Bounds from closed walks for the Hubbard model on the fluorite net at n = 1

Spin-½ electrons move on an infinite three-dimensional lattice with sites A, B and C in each cell. Each cell's bonds, with the far end's cell offset in brackets, are A–B, A–C, A–C(1,0,0), B–A(1,0,0), A–C(0,1,0), B–A(0,1,0), A–C(0,0,1), B–A(0,0,1). Coordination numbers are 8 for A, and 4 for B and C.

  H = −Σ_bonds t T_ij + Σ_sites U d_i,

with T_ij = Σ_σ (c†_iσ c_jσ + h.c.), n_i = n_i↑ + n_i↓ and d_i = n_i↑ n_i↓. Here t = 1 and U = 4. There is n = 1 electron per site, and e is the ground-state energy per site. What do closed walks prove about e and ⟨d⟩?

Bounds are rounded outwards (lower ones down, upper ones up). Gaps come from the printed bounds, as does the percentage after “at least”, which is rounded down.

The Langer–Mattis bound. The lattice is bipartite, with A on one side and B and C on the other, so averaging over particle–hole conjugation makes every ⟨n_iσ⟩ = ½. Then b_iσ = (2n_i,−σ − 1)c_iσ has {b, b†} = 1 and ⟨{c, b†}⟩ = 0, so c and b obey Pauli's principle as two orbitals would. Since d = (c†b + b†c)/4 + n_σ/2, H is quadratic in them apart from U/4 per site, and a level ε of the hopping matrix gives the block [[ε, 0.5], [0.5, 0]] for each spin. Filling the negative levels gives
  e ≥ 1 − avg √(ε² + 1),
where avg is the mean over that matrix's spectrum. The Fermi sea in a staggered magnetic field ±Δ has ⟨d_i⟩ = ¼ − m_i², m_i being its staggered shift of ⟨n_i↑⟩. With |U|m² ≥ 2Δm − Δ²/|U|,
  e ≤ 1 + Δ²/4 − avg √(ε² + Δ²).

At wave vector k the levels solve ε³ − (8 + 4 cos k₁ + 4 cos k₂ + 4 cos k₃ + 4 cos(k₁ − k₃) + 4 cos(k₁ − k₂) + 4 cos(k₂ − k₃))ε = 0. Let w count the walks of j steps to each site. Then Σw², averaged over the start, is M_2j = avg ε^2j.
  From A, by j:
    1: 1 on B(−1,0,0), B(0,−1,0), B(0,0,−1), B, C, C(0,0,1), C(0,1,0), C(1,0,0). Σw² = 8.
    2: 8 on A; 2 on A(−1,0,0), A(−1,0,1), A(−1,1,0), A(0,−1,0), A(0,−1,1), A(0,0,−1), A(0,0,1), A(0,1,−1), A(0,1,0), A(1,−1,0), A(1,0,−1), A(1,0,0). Σw² = 112.
    3: 14 on 8 sites; 4 on 24 sites; 2 on 24 sites. Σw² = 2048.
    4: 112 on A; 48 on 12 sites; 16 on 6 sites; 8 on 24 sites; 4 on 12 sites. Σw² = 43456.
    5: 256 on 8 sites; 120 on 24 sites; 68 on 24 sites; 24 on 32 sites; 12 on 48 sites; 8 on 24 sites; 4 on 24 sites. Σw² = 1008128.
    6: 2048 on A; 1128 on 12 sites; 576 on 6 sites; 336 on 24 sites; 192 on 12 sites; 72 on 24 sites; 48 on 8 sites; 24 on 48 sites; 8 on 12 sites. Σw² = 24776704.
  From B (and likewise C), by j:
    1: 1 on A, A(0,0,1), A(0,1,0), A(1,0,0). Σw² = 4.
    2: 4 on B; 2 on 6 sites; 1 on 16 sites. Σw² = 56.
    3: 14 on 4 sites; 4 on 12 sites; 2 on 12 sites. Σw² = 1024.
    4: 56 on B; 36 on 6 sites; 24 on 12 sites; 20 on 4 sites; 12 on 4 sites; 8 on 6 sites; 6 on 24 sites; 4 on 24 sites; 2 on 24 sites. Σw² = 21728.
    5: 256 on 4 sites; 120 on 12 sites; 68 on 12 sites; 24 on 16 sites; 12 on 24 sites; 8 on 12 sites; 4 on 12 sites. Σw² = 504064.
    6: 1024 on B; 752 on 6 sites; 564 on 12 sites; 460 on 4 sites; 384 on 4 sites; 288 on 6 sites; 224 on 24 sites; 168 on 24 sites; 96 on 12 sites; 88 on 12 sites; 48 on 18 sites; 36 on 24 sites; 32 on 12 sites; 24 on 20 sites; 16 on 24 sites; 12 on 48 sites; 8 on 12 sites; 4 on 24 sites. Σw² = 12388352.
So M_2 = (8 + 2 × 4)/3 = 16/3, M_4 = (112 + 2 × 56)/3 = 224/3, M_6 = (2048 + 2 × 1024)/3 = 4096/3, M_8 = (43456 + 2 × 21728)/3 = 86912/3, M_10 = 2016256/3 and M_12 ≈ 16518000. Numbers marked ≈ are rounded from exact fractions, which the later steps use.

In x = ε², the square root has negative even derivatives and positive odd ones. So Gauss's quadrature overestimates its mean, and Radau's, with an extra node at x = 0, underestimates it.
  One Gauss node, at M_2: e ≥ 1 − √(16/3 + 1) ≥ −1.5167.
  One Radau node, at M_4/M_2 = 14 with weight M_2²/M_4 = 8/21, and Δ = 1.5: 1 + 0.5625 − (13/21) × 1.5 − (8/21)√(14 + 2.25) gives e ≤ −0.9017.
More nodes are zeros of the orthogonal polynomials P_(j+1) = εP_j − a_j P_(j−1), with a_j = 16/3, 26/3, 90/13, 642/65, 9646/1605, ≈10.214. Each sum is of weight × square root, and its bound is certified from unrounded values.
  Gauss, to M_6: 13x² − 272x + 480 = 0 at 1.94563 and 18.97745; 0.80110 × 1.71628 + 0.19890 × 4.46961 ≈ 2.26392, so e ≥ −1.2640.
  Radau, to M_8, Δ = 1.41: 5x² − 154x + 876 = 0 at 7.52853 and 23.27147; 0.48858 × 1.41000 + 0.41721 × 3.08490 + 0.09421 × 5.02589 ≈ 2.44944, so e ≤ −0.9524.
  Gauss, to M_10: 321x³ − 11816x² + 96604x − 71232 = 0 at 0.81724, 10.76195 and 25.23078; 0.63528 × 1.34805 + 0.30327 × 3.42957 + 0.06145 × 5.12160 ≈ 2.21120, so e ≥ −1.2112.
  Radau, to M_12, Δ = 1.38: 371x³ − 17446x² + 228368x − 746248 = 0 at 4.929552, 15.135335 and 26.959372; 0.434683 × 1.380000 + 0.359527 × 2.614183 + 0.168043 × 4.127921 + 0.037747 × 5.372501 ≈ 2.436196, so e ≤ −0.9600.
Walks of 16 steps give −1.1966 ≤ e ≤ −0.9617, and of 24 steps give −1.1909 ≤ e ≤ −0.9623, and of 32 steps give −1.1903 ≤ e ≤ −0.9623, in 0.2 s. By Radau's rule the lower formula is at most −1.1900.

Anderson's bound instead spreads one cell of H − μN over equivalent terms of an operator h on the sites A000 B000 A001 C001 A010 A100, numbered from 1, and takes its lowest level over all particle numbers. Sites are named by position, so B100 is site B of cell (1,0,0). The best weights, at μ = 2, round to
  h = −4.01(T_12 + T_23)/2 − 1.72(T_14 + T_34)/2 − 2.27(T_25 + T_26)/2 + 3.51(d_1 + d_3)/2 + 0.49(d_5 + d_6)/2 + 6.79 d_2 + 1.21 d_4 − 1.75(n_1 + n_3)/2 − 0.25(n_5 + n_6)/2 − 3.4 n_2 − 0.6 n_4.
With 0, 1, 2, … electrons the lowest levels are about 0.00, −5.66, −9.48, −10.43, −11.10, −11.55, −11.619, −11.55, −11.10, −10.43, −9.47, −5.65, 0.00. The proved minimum gives e ≥ [−11.6194 + 2 × 3]/3 ≥ −1.8732.
Below, U varies, and the best bounds' gap is relative to |upper bound|.
U | Langer–Mattis | cluster | upper bound | gap
1 | −1.5514 | −2.4451 | −1.4784 | 4.9%
2 | −1.4101 | −2.2389 | −1.2825 | 9.9%
4 | −1.1903 | −1.8732 | −0.9623 | 24%
8 | −0.8894 | −1.3209 | −0.5960 | 49%
16 | −0.5687 | −0.7303 | −0.3228 | 76%
The cluster is better in no row. At large U the two formulas tend to −(32/3)/|U| and −(16/3)/|U|.

At U = 4, a Hartree–Fock state (local spins up to 0.37, a net spin of 0.17 per site) improves the upper bound to −0.9739, so at least 5% of the gap between the two 32-step bounds lies on the upper side. Thus −1.1903 ≤ e ≤ −0.9739. The lower bound comes from walks of 32 steps, by a separate certificate that is not shown. Since e is concave in U with slope ⟨d⟩, the chord to U = 16 gives ⟨d⟩ ≥ (−0.5687 + 0.9739)/12 ≥ 0.033, and that to U = 1 gives ⟨d⟩ ≤ (−0.9739 + 1.5514)/3 ≤ 0.193. Uncertified, the lower formula's slope is 0.095, and the best trial state has 0.137.